A pentomino in the magnetic field B = 4

· ■ · ·
■ ■ ■ ■

These unit squares have the origin at the picture's lower left corner. Bound the lowest eigenvalue λ₁ of the continuum (−i∇ − A)², with curl A = B and hard walls.

Bounds, including that on |A|, are rounded outwards (lower ones down, upper ones up). Percentages come from the printed bounds.

The flux is 4×5/2π = 3.18 quanta. Take A = B(−0.7y + 0.6, 0.3x − 0.6).

hull corner | A/B | squared
(0, 0) | (0.6, −0.6) | 0.72
(4, 0) | (0.6, 0.6) | 0.72
(4, 1) | (−0.1, 0.6) | 0.37
(2, 2) | (−0.8, 0) | 0.64
(1, 2) | (−0.8, −0.3) | 0.73
(0, 1) | (−0.1, −0.6) | 0.37

So |A| ≤ 0.855B, and by the triangle inequality no √λₙ moves faster than 0.855 per unit of B. If the bound so carried for level n exceeds Ritz value n − 1, Lehmann–Goerisch restores tight lower bounds below n. Each step thus spends at least one level. At B = 0, where Lehmann–Goerisch starts the chain from Liu's bound on a higher level, 8.0992 ≤ λ₁ ≤ 8.1004. Each row carries one bound to the next field, checks it against the Ritz value below it, and encloses λ₁ there.

at the old B | new B | carried bound | Ritz | λ₁
λ₂₀ ≥ 68.05 | 0.08 | (√68.05 − 0.0684)² ≥ 66.92 | λ₁₉ ≤ 65.20 | 8.099 to 8.101
λ₁₉ ≥ 64.56 | 0.34 | (√64.56 − 0.2223)² ≥ 61.03 | λ₁₈ ≤ 60.03 | 8.103 to 8.105
λ₁₈ ≥ 59.42 | 0.36 | (√59.42 − 0.0171)² ≥ 59.15 | λ₁₇ ≤ 58.64 | 8.103 to 8.106
λ₁₇ ≥ 57.62 | 0.64 | (√57.62 − 0.2394)² ≥ 54.04 | λ₁₆ ≤ 53.11 | 8.114 to 8.117
λ₁₆ ≥ 52.71 | 0.86 | (√52.71 − 0.1881)² ≥ 50.01 | λ₁₅ ≤ 49.49 | 8.127 to 8.130
λ₁₄ ≥ 48.99 | 1.04 | (√48.99 − 0.1539)² ≥ 46.85 | λ₁₃ ≤ 46.54 | 8.140 to 8.143
λ₁₃ ≥ 46.30 | 1.2 | (√46.30 − 0.1368)² ≥ 44.45 | λ₁₂ ≤ 44.15 | 8.154 to 8.157
λ₁₂ ≥ 43.90 | 1.36 | (√43.90 − 0.1368)² ≥ 42.10 | λ₁₁ ≤ 41.89 | 8.170 to 8.173
λ₁₁ ≥ 41.54 | 1.42 | (√41.54 − 0.0513)² ≥ 40.88 | λ₁₀ ≤ 40.51 | 8.177 to 8.179
λ₁₀ ≥ 40.21 | 1.5 | (√40.21 − 0.0684)² ≥ 39.34 | λ₉ ≤ 38.84 | 8.186 to 8.188
λ₉ ≥ 38.56 | 2.14 | (√38.56 − 0.5472)² ≥ 32.06 | λ₈ ≤ 31.82 | 8.276 to 8.278
λ₈ ≥ 31.57 | 2.38 | (√31.57 − 0.2052)² ≥ 29.30 | λ₇ ≤ 29.16 | 8.317 to 8.320
λ₇ ≥ 28.93 | 2.88 | (√28.93 − 0.4275)² ≥ 24.51 | λ₆ ≤ 24.41 | 8.418 to 8.421
λ₆ ≥ 24.16 | 3.42 | (√24.16 − 0.4617)² ≥ 19.83 | λ₅ ≤ 19.71 | 8.548 to 8.551
λ₅ ≥ 19.67 | 3.84 | (√19.67 − 0.3591)² ≥ 16.61 | λ₄ ≤ 16.46 | 8.664 to 8.668
λ₄ ≥ 16.43 | 4 | (√16.43 − 0.1368)² ≥ 15.33 | λ₃ ≤ 14.56 | 8.7122 to 8.7149

After 16 steps with 1021 quintic functions (5.5 s), 8.7122 ≤ λ₁ ≤ 8.7149, a width of 0.44% of the magnetic shift, which is about 8.7149 − 8.0992 = 0.6157. Also 12.07 ≤ λ₂ ≤ 12.08 and 14.53 ≤ λ₃ ≤ 14.56. The Landau bound λ₁ ≥ B reaches 46% of λ₁, and the diamagnetic bound, which is the field-free 8.0992, reaches 93%. Uncertified, the field-free state has the position covariance C ≈ [0.194, −0.0081; −0.0081, 0.0904], so its shift B² det C/tr C ≈ 0.983 in the best linear gauge is 1.60 times the true one.